Density-matrix bounds for quartet BeC⁺ as its bond stretches, (5e, 8o)

The bond length is set to r = 1.59, 1.9, 2.3, 2.7, 3.2 and 4 Å. At each point H is the Coulomb Hamiltonian of 5 electrons in the 8 natural orbitals of a ⁴A₂ CASSCF/cc-pVTZ solution, with 2 inner orbitals (2 a₁) kept full. This finite model is defined by its integrals in double precision, and its lower bounds say nothing about the continuum.

Orbitals at 1.59 Å (C2v labels; main atomic weights; outer means beyond the valence shells):
1 (a₁): σ; C 2s 70%, Be 2s 15%
2 (a₁): σ on C; C 2p 71%, C 2s 22%
3 (b₁), 4 (b₂): C 2pπ
5 (b₁), 6 (b₂): π*; Be 2p 68%, C 2p 10%, non-valence 22%
7 (a₁): σ*; Be 2s 42%, Be 2p 16%, non-valence 17%
8 (a₁): outer C sσ

E(r) is H's lowest quartet eigenvalue, in millihartree (mEh) from −52.042 hartree. The correlation energy will mean its depth below Φ, the high-spin determinant of these orbitals with most weight in that state. How do the lower bounds hold up along this path, and what do they prove about its shape?

Energy bounds are rounded outwards (lower ones down, upper ones up). The gaps and percentages that follow come from the printed numbers.

⟨H⟩ is linear in the one- and two-electron density matrices (the moments), so its minimum under conditions that every state obeys is a lower bound, here certified in interval arithmetic. The minimizing moments are called the optimum. With annihilators a, occupations n = a†a and their total N, ⟨B†B⟩ ≥ 0 for any linear combination B of monomials aa (D), a†a† (Q) or a†a (G). For aaa (T1) or a†aa (T2), the three-electron terms cancel in ⟨B†B + BB†⟩ ≥ 0. With S_z = S = 3/2, the sum rules are ⟨X(N↑ − 4)⟩ = ⟨X(N↓ − 1)⟩ = ⟨XS₊⟩ = 0 for X = 1 or a†a.

Full CI gives the trial state Ψ (⁴A₂), which is numerically exact, so the gaps below are the lower bounds' own slack.
r | natural occupations | weight of Φ | correlation energy | E ≤
1.59 Å | 1.97 0.99 0.99 0.99 0.02 0.02 0.02 0.00 | 0.96 | 52.0 | −51.956
1.9 Å | 1.95 0.99 0.98 0.98 0.03 0.02 0.02 0.01 | 0.95 | 63.9 | −27.902
2.3 Å | 1.93 0.99 0.99 0.99 0.05 0.02 0.02 0.01 | 0.93 | 65.0 | 15.390
2.7 Å | 1.93 1.00 0.99 0.99 0.05 0.01 0.01 0.01 | 0.95 | 49.5 | 31.323
3.2 Å | 1.94 1.00 0.99 0.99 0.05 0.01 0.01 0.01 | 0.96 | 47.6 | 34.148
4 Å | 1.94 1.00 0.99 0.99 0.05 0.01 0.01 0.01 | 0.96 | 47.0 | 34.175

Lower bounds, with each gap as a share of the correlation energy:
r | DQ | DQG | DQG+T1 | DQG+T1+T2
1.59 Å | −195.0 (275%) | −53.355 (2.7%) | −52.667 (1.4%) | −51.966 (0.019%)
1.9 Å | −215.9 (294%) | −30.15 (3.5%) | −29.038 (1.8%) | −27.951 (0.077%)
2.3 Å | −181.8 (303%) | 12.09 (5.1%) | 13.801 (2.4%) | 15.326 (0.098%)
2.7 Å | −84.2 (233%) | 29.778 (3.1%) | 30.432 (1.8%) | 31.315 (0.016%)
3.2 Å | −51.4 (180%) | 33.261 (1.9%) | 33.478 (1.4%) | 34.144 (0.0084%)
4 Å | −41.9 (162%) | 33.385 (1.7%) | 33.561 (1.3%) | 34.172 (0.0064%)
mean seconds | 0.5 | 0.8 | 1.5 | 11

Next is the DQG optimum, uncertified. An eigenvalue is the least value of a condition's mean square over B with coefficients of norm 1 (– if above −10⁻⁵).
r | DQG gap | largest difference from Ψ's occupations | T1 eigenvalue | T2 eigenvalue | gap closed by T1
1.59 Å | 1.399 | 0.0025 | −0.0013 | −0.0018 | 49%
1.9 Å | 2.248 | 0.0042 | −0.0022 | −0.0035 | 49%
2.3 Å | 3.30 | 0.011 | −0.0037 | −0.0055 | 52%
2.7 Å | 1.545 | 0.015 | −0.0015 | −0.0025 | 42%
3.2 Å | 0.887 | 0.018 | −0.00093 | −0.0018 | 24%
4 Å | 0.790 | 0.015 | −0.00067 | −0.0014 | 22%

At 1.59 Å, Ψ has the leading weights |21110000⟩ 0.962, |21001100⟩ 0.0045, |12011000⟩ 0.0034 (digits are occupations of that point's natural orbitals, in order). The DQG optimum violates T2, for example on orbitals 1 [σ], 2 [σ on C] and 8 [outer C sσ]. Take B₁ = a†₁↓a₈↑a₂↑ and B₂ = a†₁↓a₈↑a₁↑ (braces are anticommutators).
rounded mean of | Ψ | DQG
{B₁†, B₁} = (1−n₁↓)n₂↑n₈↑ + n₁↓(1−n₂↑)(1−n₈↑) = n₁↓ − n₁↓n₂↑ − n₁↓n₈↑ + n₂↑n₈↑ | 0.00400 | 0.00362
{B₂†, B₂} = n₁↑(1−n₁↓)n₈↑ + (1−n₁↑)n₁↓(1−n₈↑) | 0.00244 | 0.00179
{B₁†, B₂} = [(1−n₁↓)n₈↑ − n₁↓(1−n₈↑)]a†₂↑a₁↑ = −(n₁↓ − n₈↑)a†₂↑a₁↑ | −0.00252 | −0.00279
In the last column the cross term's size exceeds the Cauchy–Schwarz limit √(0.00362×0.00179) = 0.00255. For B = 2B₁ + 3B₂, ⟨B†B + BB†⟩ = 4×0.00362 + 9×0.00179 − 12×0.00279 = −0.00289, against 0.00772 in Ψ. Alone, this 2×2 block gives E ≥ −53.351, closing 0.3% of the gap.

That optimum also violates T1, for example on orbitals 1 [σ], 4 [C 2pπ], 6 [π*] and 7 [σ*]. Take B₁ = a₇↑a₆↑a₄↓, B₂ = a₇↑a₆↓a₆↑ and B₃ = a₆↑a₄↑a₁↓.
rounded mean of | Ψ | DQG
{B₁†, B₁} = n₄↓n₆↑n₇↑ + (1−n₄↓)(1−n₆↑)(1−n₇↑) = 1 − n₄↓ − n₆↑ − n₇↑ + n₄↓n₆↑ + n₄↓n₇↑ + n₆↑n₇↑ | 0.9738 | 0.9737
{B₂†, B₂} = n₆↑n₆↓n₇↑ + (1−n₆↑)(1−n₆↓)(1−n₇↑) | 0.9738 | 0.9736
{B₃†, B₃} = n₁↓n₄↑n₆↑ + (1−n₁↓)(1−n₄↑)(1−n₆↑) | 0.0008 | 0.0005
{B₁†, B₂} = −[n₆↑n₇↑ − (1−n₆↑)(1−n₇↑)]a†₄↓a₆↓ = (1 − n₆↑ − n₇↑)a†₄↓a₆↓ | 0.0000 | 0.0000
{B₁†, B₃} = −[n₆↑ + (1−n₆↑)]a†₄↓a†₇↑a₄↑a₁↓ = −a†₄↓a†₇↑a₄↑a₁↓ | 0.0200 | 0.0215
{B₂†, B₃} = [n₆↑ + (1−n₆↑)]a†₆↓a†₇↑a₄↑a₁↓ = a†₆↓a†₇↑a₄↑a₁↓ | 0.0169 | 0.0203
For B = B₁ + B₂ − 34B₃, the last column gives ⟨B†B + BB†⟩ = 0.9737 + 0.9736 + 1156×0.0005 + 2×0.0000 − 68×0.0215 − 68×0.0203 = −0.3171, against 0.3632 in Ψ. Alone, this 3×3 block gives E ≥ −53.353, closing 0.1% of the gap.

At 2.3 Å, where the DQG gap is largest in mEh, Ψ has the leading weights |21110000⟩ 0.933, |11111000⟩ 0.019, |01112000⟩ 0.0096. The DQG optimum violates T1, for example on orbitals 1 [σ], 3, 4 [C 2pπ], 6, 7 [partly outer π] and 8 [partly outer C sσ]. Take B₁ = a₈↑a₇↑a₆↑, B₂ = a₇↑a₃↑a₁↑ and B₃ = a₈↑a₄↑a₃↑.
rounded mean of | Ψ | DQG
{B₁†, B₁} = n₆↑n₇↑n₈↑ + (1−n₆↑)(1−n₇↑)(1−n₈↑) = 1 − n₆↑ − n₇↑ − n₈↑ + n₆↑n₇↑ + n₆↑n₈↑ + n₇↑n₈↑ | 0.9638 | 0.9667
{B₂†, B₂} = n₁↑n₃↑n₇↑ + (1−n₁↑)(1−n₃↑)(1−n₇↑) | 0.0123 | 0.0132
{B₃†, B₃} = n₃↑n₄↑n₈↑ + (1−n₃↑)(1−n₄↑)(1−n₈↑) | 0.0069 | 0.0057
{B₁†, B₂} = −[n₇↑ + (1−n₇↑)]a†₆↑a†₈↑a₃↑a₁↑ = −a†₆↑a†₈↑a₃↑a₁↑ | −0.0172 | −0.0181
{B₁†, B₃} = [n₈↑ + (1−n₈↑)]a†₆↑a†₇↑a₄↑a₃↑ = a†₆↑a†₇↑a₄↑a₃↑ | −0.0556 | −0.0650
{B₂†, B₃} = −[n₃↑ + (1−n₃↑)]a†₁↑a†₇↑a₈↑a₄↑ = −a†₁↑a†₇↑a₈↑a₄↑ | 0.0051 | 0.0078
For B = B₁ − 5B₂ + 12B₃, the last column gives ⟨B†B + BB†⟩ = 0.9667 + 25×0.0132 + 144×0.0057 + 10×0.0181 − 24×0.0650 − 120×0.0078 = −0.1975, against 0.4905 in Ψ. Alone, this 3×3 block gives E ≥ 12.14, closing 1.5% of the gap.

That optimum also violates T2, for example on orbitals 1 [σ], 3 [C 2pπ], 6 [partly outer π] and 8 [partly outer C sσ]. Take B₁ = a†₁↓a₈↑a₆↑ and B₂ = a†₃↓a₆↑a₃↑.
rounded mean of | Ψ | DQG
{B₁†, B₁} = (1−n₁↓)n₆↑n₈↑ + n₁↓(1−n₆↑)(1−n₈↑) = n₁↓ − n₁↓n₆↑ − n₁↓n₈↑ + n₆↑n₈↑ | 0.9397 | 0.9369
{B₂†, B₂} = n₃↑(1−n₃↓)n₆↑ + (1−n₃↑)n₃↓(1−n₆↑) | 0.0019 | −0.0002
{B₁†, B₂} = [n₆↑ + (1−n₆↑)]a†₃↓a†₈↑a₃↑a₁↓ = a†₃↓a†₈↑a₃↑a₁↓ | 0.0333 | 0.0376
The last column's −0.0002 for B₂ is already impossible, and the cross term makes it worse. For B = B₁ − 15B₂, ⟨B†B + BB†⟩ = 0.9369 − 225×0.0002 − 30×0.0376 = −0.2361, against 0.3682 in Ψ. Alone, this 2×2 block gives E ≥ 12.13, closing 1.2% of the gap.

At 4 Å, Ψ has the leading weights |21110000⟩ 0.960, |01112000⟩ 0.022, |11110100⟩ 0.0071. The DQG optimum violates T2, for example on orbitals 4 [C 2pπ] and 7, 8 [outer C dπ]. For B = a†₇↑a₈↑a₄↑, {B†, B} = n₄↑(1−n₇↑)n₈↑ + (1−n₄↑)n₇↑(1−n₈↑) = n₇↑ − n₄↑n₇↑ + n₄↑n₈↑ − n₇↑n₈↑ has the mean 0.0002 in Ψ, but −0.0005 in that optimum. Alone, this inequality, the better of two tried, gives E ≥ 33.411, closing 3.3% of the gap.

One point's lower bound and another's upper bound enclose E(4 Å) − E(1.59 Å), which the trial energies put at 86.131.
conditions | at least | at most | width over that
DQG | 33.385 − (−51.956) = 85.341 | 34.175 − (−53.355) = 87.53 | 2.5%
DQG+T1 | 33.561 − (−51.956) = 85.517 | 34.175 − (−52.667) = 86.842 | 1.5%
DQG+T1+T2 | 34.172 − (−51.956) = 86.128 | 34.175 − (−51.966) = 86.141 | 0.015%
DQG proves that 1.59 Å is the lowest of these points in this orbital space, whereas DQ cannot rule out 1.9 Å, 2.3 Å or 2.7 Å.